The magnetization curve of the spin-½ Heisenberg period-three chain

Each cell n ∈ ℤ has spins aₙ, bₙ and cₙ of length ½ (ħ = 1), and

H = H₀ − h Sᶻ_total, with H₀ = Σₙ [aₙ·bₙ + 0.5 bₙ·cₙ + 0.25 cₙ·aₙ₊₁].

Bound M, the ground state's Sᶻ per cell, for h ≥ 0.

Bounds on energies, M and h are rounded outwards (lower ones down, upper ones up). Widths come from the printed bounds.

Let e(h) be the ground-state energy per cell. At h = 1.1, the translates of

K = 0.28 a₁·b₁ + 0.72 a₂·b₂ + 0.38 b₁·c₁ + 0.12 b₂·c₂ + 0.22 c₁·a₂ + 0.03 c₂·a₃ − 0.28 aᶻ₁ − 0.8 aᶻ₂ − 0.02 aᶻ₃ − 0.48 bᶻ₁ − 0.62 bᶻ₂ − 0.9 cᶻ₁ − 0.2 cᶻ₂

add up to H. The lowest sectors of K begin at −1.345 for total Sᶻ = ½ (35 states), −1.35024 for 3/2 (21), −1.331 for 5/2 (7) and −1.2125 for 7/2 (1). So e(1.1) ≥ −1.3503.

Below, L ≤ e comes in the same way from clusters of up to ten spins, with the best added operator that cancels between translates. These are separate certificates, which are not printed, and L(1.1) = −1.34753 improves on the bound from K. A matrix-product state with ⟨H₀⟩ ≤ ε and magnetization m (both rounded safely) gives e ≤ U = ε − hm, rounded up. Reversing all spins shows that M ≥ 0 for h > 0. A ground state at h is a trial state at h′, so (h′ − h)M ≤ U(h) − L(h′), and the best h′ on each side gives the last column. A cluster certificate proves M = 1.5 for h > 1.274.

h | ε | m | U | L | proved M
0 | −0.855 | 0 | −0.855 | −0.8599 | within ±0.11
0.1 | −0.846 | 0.1683 | −0.8628 | −0.8656 | 0.02 to 0.35
0.2 | −0.79751 | 0.5 | −0.89751 | −0.89753 | 0.31 to 0.51
0.3 | −0.79751 | 0.5 | −0.94751 | −0.94753 | 0.49980 to 0.50003
0.4 | −0.79751 | 0.5 | −0.99751 | −0.99753 | 0.49990 to 0.50003
0.5 | −0.79751 | 0.5 | −1.04751 | −1.04753 | 0.49993 to 0.50004
0.6 | −0.79751 | 0.5 | −1.09751 | −1.09753 | 0.49995 to 0.50004
0.7 | −0.79751 | 0.5 | −1.14751 | −1.14753 | 0.49996 to 0.50005
0.8 | −0.79751 | 0.5 | −1.19751 | −1.19753 | 0.49996 to 0.50007
0.9 | −0.79751 | 0.5 | −1.24751 | −1.24753 | 0.49997 to 0.50010
1 | −0.79751 | 0.5 | −1.29751 | −1.29753 | 0.49997 to 0.50020
1.1 | −0.79751 | 0.5 | −1.34751 | −1.34753 | 0.499 to 0.516
1.2 | −0.59311 | 0.6709 | −1.39819 | −1.39903 | 0.50 to 1.15
1.3 | 0.4375 | 1.5 | −1.5125 | −1.5125 | 1.5

The trial energy −0.79751 − 0.5h exceeds L(0.2) by at most 0.00002 and L(1.1) by at most 0.00002, so 0.5 − 0.00002/(h − 0.2) ≤ M ≤ 0.5 + 0.00002/(1.1 − h) in between. For 0.425 ≤ h ≤ 0.875, this keeps M within 0.49991 to 0.50009, where 1/2 is 1/3 of saturation. The trial state at h = 0.2 has, averaged over n, ⟨aᶻₙ⟩ = 0.109, ⟨bᶻₙ⟩ = −0.065, ⟨cᶻₙ⟩ = 0.456, ⟨aₙ·bₙ⟩ = −0.697, ⟨bₙ·cₙ⟩ = −0.201 and ⟨cₙ·aₙ₊₁⟩ = 0.002.

At h = 0.7, the rows 0.2 and 1.1 give (−0.89753 + 1.14751)/0.5 ≤ M ≤ (−1.14751 + 1.34753)/0.4. That interval depends on the cluster (a run of sites in the order a₁, b₁, c₁, a₂, …) as follows.

best of up to three clusters of each length, by the sum of both L | L(0.2) | L(1.1) | M(0.7) | width, as a part of saturation | time
c₁…c₂ | −0.8998 | −1.374 | 0.495 to 0.567 | 4.8% | 0.08 s
b₁…c₂ | −0.8998 | −1.3493 | 0.4954 to 0.5045 | 0.61% | 0.1 s
c₁…b₃ | −0.89842 | −1.34838 | 0.4981 to 0.5022 | 0.27% | 0.2 s
c₁…c₃ | −0.89772 | −1.34763 | 0.49958 to 0.50030 | 0.048% | 0.3 s
b₁…c₃ | −0.89757 | −1.34756 | 0.49988 to 0.50013 | 0.017% | 0.6 s
a₁…c₃ | −0.89756 | −1.34756 | 0.49990 to 0.50013 | 0.015% | 2 s
first table (up to 10 spins) | −0.89753 | −1.34753 | 0.49996 to 0.50005 | 0.0060% | 12 s

The rounded table can't prove an exactly flat plateau, but it limits how wide one can be. A state of magnetization M has ⟨H₀⟩ ≥ L + hM for every row of the first table. To be a ground state it must lie at or below every trial energy, which is possible only between the fields listed here for chosen values of M, and in any case not beyond the saturation bound 1.274.

M | ⟨H₀⟩ ≥ | lowest h | highest h
0 | −0.8599 | 0 | (−0.846 + 0.8599)/0.1683 ≤ 0.09
1/2 | −0.79753 | (−0.79753 + 0.846)/(0.5 − 0.1683) ≥ 0.14 | (−0.59311 + 0.79753)/(0.6709 − 0.5) ≤ 1.20
1 | −0.19903 | (−0.19903 + 0.59311)/(1 − 0.6709) ≥ 1.19 | (0.4375 + 0.19903)/(1.5 − 1) ≤ 1.28